Boundary terms in a cluster bound for the extended Hubbard model on the triangular lattice at n = 1

Spin-½ electrons move on an infinite two-dimensional lattice. The bond vectors, in the lattice basis, are (1,0), (0,1), (1,1). Each site has six bonds.

  H = Σ_bonds [−t T_ij + V q_i q_j] + Σ_sites (U/2) q_i²,

with T_ij = Σ_σ (c†_iσ c_jσ + h.c.) and q_i = n_i − 1. Here t = 1, V = 2 and U = 2. There is n = 1 electron per site, and e is the ground-state energy per site.

Take the cluster 00 01 10 11, with sites numbered 1 to 4 in that order. Sites are named by position, so 10 is the site at (1,0). Which equalities between the means of equivalent operators raise its lower bound on e most, once the weights of H's own terms are optimized?

Bounds are rounded outwards (lower ones down, upper ones up). Gaps and percentages come from the printed numbers.

Averaging a ground state over the lattice's symmetries keeps its energy and gives equivalent terms equal means. So if a cluster operator h has the same total coefficient, for each type of term, as one cell of H − μ Σ q_i, then e = ⟨h⟩, which is at least the lowest level λ of h over all sectors of particle number and Sᶻ. Each bound has its own best μ, and a cluster's means refer to a mixture of the lowest states of h with the right density. The cluster has the bonds 12 13 14 24 34. Equal weights give
  h = −0.6(T_12 + T_13 + T_14 + T_24 + T_34) + 0.25(q_1² + q_2² + q_3² + q_4²) + 1.2(q_1 q_2 + q_1 q_3 + q_1 q_4 + q_2 q_4 + q_3 q_4) − μ[0.25(q_1 + q_2 + q_3 + q_4)],
and e ≥ −4.1638 at μ ≈ 0.00. The largest sector has 36 states. Some of the means that should agree are (uncertified)
  q_1² 0.741, q_2² 0.719;
  T_12 0.938, T_14 0.679;
  q_1 q_2 −0.561, q_1 q_4 0.381;
  q_1 −0.659, q_2 0.659.
The optimized weights, at μ = 2.73, round to
  h = −2.43(T_12 + T_13 + T_24 + T_34)/4 − 0.57 T_14 + 0.95(q_1² + q_4²)/2 + 0.05(q_2² + q_3²)/2 + 3.75(q_1 q_2 + q_1 q_3 + q_2 q_4 + q_3 q_4)/4 + 2.25 q_1 q_4 − 1.98(q_1 + q_4)/2 − 0.75(q_2 + q_3)/2.
With 0, 1, 2, … electrons the lowest levels are about 9.73, 3.22, −1.91, −3.266, −3.265, −3.263, −2.78, 0.09, 4.27. The proved minimum gives e ≥ −3.2662. A separate certificate, not shown, has less rounded coefficients, and its own minimum over all particle numbers gives −3.2647.

Upper bounds come from trial states. Uncorrelated sites, filled at random so as to minimize just the on-site terms, have energy 0. A Hartree–Fock state in a tripled cell (densities that differ by up to 1.24 on equivalent sites) gives e ≤ −2.0759. Separate strips holding 5/6 of the bonds, in matrix-product states of bond dimension 50, give e ≤ −1.7465. A gap is the distance from a lower bound to −2.0759, relative to the energy 2.0759 gained over the uncorrelated sites.

If operators F and G are equivalent in the lattice, a multiple of F − G may be added to h, and the best one forces ⟨F⟩ = ⟨G⟩. Below, operators are averaged over the permutations generated by (2 3) and (1 4). We write S_i for the spin at i, P_ij = c†_i↑ c†_i↓ c_j↓ c_j↑ + h.c., X_ij = Σ_σ (c†_iσ c_jσ + h.c.)(n_i,−σ − ½), Y_ij = Σ_σ (c†_iσ c_jσ + h.c.)(n_i,−σ − n_j,−σ)², S_ij = ½ c†_i σ c_j + h.c. (σ being the Pauli matrices) and R_kij = c†_k↑ c†_k↓ (c_i↓ c_j↑ + c_j↓ c_i↑) + h.c. For the five types of operator whose means disagree most, among simple ones on up to three orbitals, imposing just the most violated relation gives
  q_2 T_14 − q_1 T_24, with mean 0.136: e ≥ −3.2298;
  P_14 − P_12, with mean 0.130: e ≥ −3.2610;
  R_214 − R_124, with mean 0.120: e ≥ −3.2634;
  Y_14 − Y_12, with mean 0.103: e ≥ −3.2614;
  q_1² T_24 − q_2² T_14, with mean 0.054: e ≥ −3.2532.
Each step below makes such trials and keeps the best, reoptimizing all coefficients. An arrow is a translation, and ~ another symmetry.
step | F | G | their sites | ⟨F⟩, ⟨G⟩ before | both after | lower bound | its rise as a share of the starting gap
1 | q_2 T_14 | q_1 T_24 | 01 00 11 ~ 00 01 11 | −0.065, −0.201 | −0.176 | −3.2298 | 2.9%
2 | X_14 | X_12 | 00 11 ~ 00 01 | 0.082, −0.021 | −0.002 | −3.1658 | 5.4%
3 | q_1² T_24 | q_2² T_14 | 00 01 11 ~ 01 00 11 | 0.481, 0.340 | 0.466 | −3.1123 | 4.5%
4 | P_14 | P_12 | 00 11 ~ 00 01 | 0.131, −0.006 | 0.101 | −3.1006 | 1.0%
5 | S_1·S_24 | S_2·S_14 | 00 01 11 ~ 01 00 11 | −0.107, −0.170 | −0.115 | −3.0865 | 1.2%
6 | X_21 | X_12 | 01 00 ~ 00 01 | 0.031, −0.003 | 0.012 | −3.0797 | 0.6%
7 | q_1 q_4² | q_2 q_1² | 00 11 ~ 01 00 | 0.023, −0.013 | 0.005 | −3.0754 | 0.4%
8 | q_1 q_4² | q_1 q_2² | 00 11 ~ 00 01 | 0.005, −0.005 | 0.004 | −3.0714 | 0.3%
9 | R_124 | R_214 | 00 01 11 ~ 01 00 11 | 0.180, 0.112 | 0.174 | −3.0682 | 0.3%
10 | q_1² q_4² | q_1² q_2² | 00 11 ~ 00 01 | 0.384, 0.370 | 0.356 | −3.0660 | 0.2%
11 | S_1·S_4 | S_1·S_2 | 00 11 ~ 00 01 | −0.055, −0.078 | −0.073 | −3.0609 | 0.4%
12 | q_2² S_1·S_4 | q_1² S_2·S_4 | 01 00 11 ~ 00 01 11 | −0.045, −0.050 | −0.049 | −3.0595 | 0.1%
13 | Y_14 | Y_12 | 00 11 ~ 00 01 | 0.534, 0.528 | 0.528 | −3.0594 | 0.01%

At step 3 the largest mismatch, 0.188 between P_14 and P_12, would have gained 0.0198, against 0.0535 for the one kept.

Optimizing the weights of H's terms imposes 4 relations and gives −3.2647. Whole families add to that:
family | more relations | lower bound | share of that gap closed
+ q_k S_i·S_j | 1 | −3.2191 | 3.8%
+ q_i q_j² | 2 | −3.2268 | 3.2%
+ q_k T_ij | 1 | −3.2298 | 2.9%
+ q_k² T_ij | 1 | −3.2532 | 1.0%
+ S_k·S_ij | 1 | −3.2545 | 0.9%
+ q_i² q_j² | 1 | −3.2610 | 0.3%
+ P_ij | 1 | −3.2610 | 0.3%
+ Y_ij | 1 | −3.2614 | 0.3%
+ R_kij | 1 | −3.2634 | 0.1%
+ X_ij | 2 | −3.2636 | 0.1%
+ q_k² S_i·S_j | 1 | −3.2637 | 0.1%
+ S_i·S_j | 1 | −3.2638 | 0.1%
+ the families on up to two orbitals together | 8 | −3.2184 | 3.9%
+ the families on up to three orbitals together | 14 | −3.0592 | 17%
The first eight families' largest mismatches at the optimized weights are q_1 S_2·S_4 0.029 against q_2 S_1·S_4 0.002; q_1 q_2² 0.026 against q_2 q_1² 0.001; q_2 T_14 −0.065 against q_1 T_24 −0.201; q_1² T_24 0.496 against q_2² T_14 0.442; S_1·S_24 −0.117 against S_2·S_14 −0.152; q_1² q_4² 0.361 against q_1² q_2² 0.332; P_14 0.127 against P_12 −0.003; Y_14 0.548 against Y_12 0.445.
The last row took <0.1 s from a warm start, and the 13 chosen relations reach 99.9% of its gain over their starting point.

The gap 0.9833 of the best bound splits among the terms of H by the difference of their uncertified means:
term | coefficient per site | mean in the bound | in the best trial state | part of the gap
q_i² | 1 | 0.5834 | 0.6702 | 0.087
T_ij | −3 | 0.8158 | 0.5081 | 0.923
q_i q_j | 6 | −0.1992 | −0.2037 | −0.027

Result: −3.0592 ≤ e ≤ −2.0759, a gap of 47%. The lower bound comes from adding the families on up to three orbitals together, by a separate certificate that is not shown.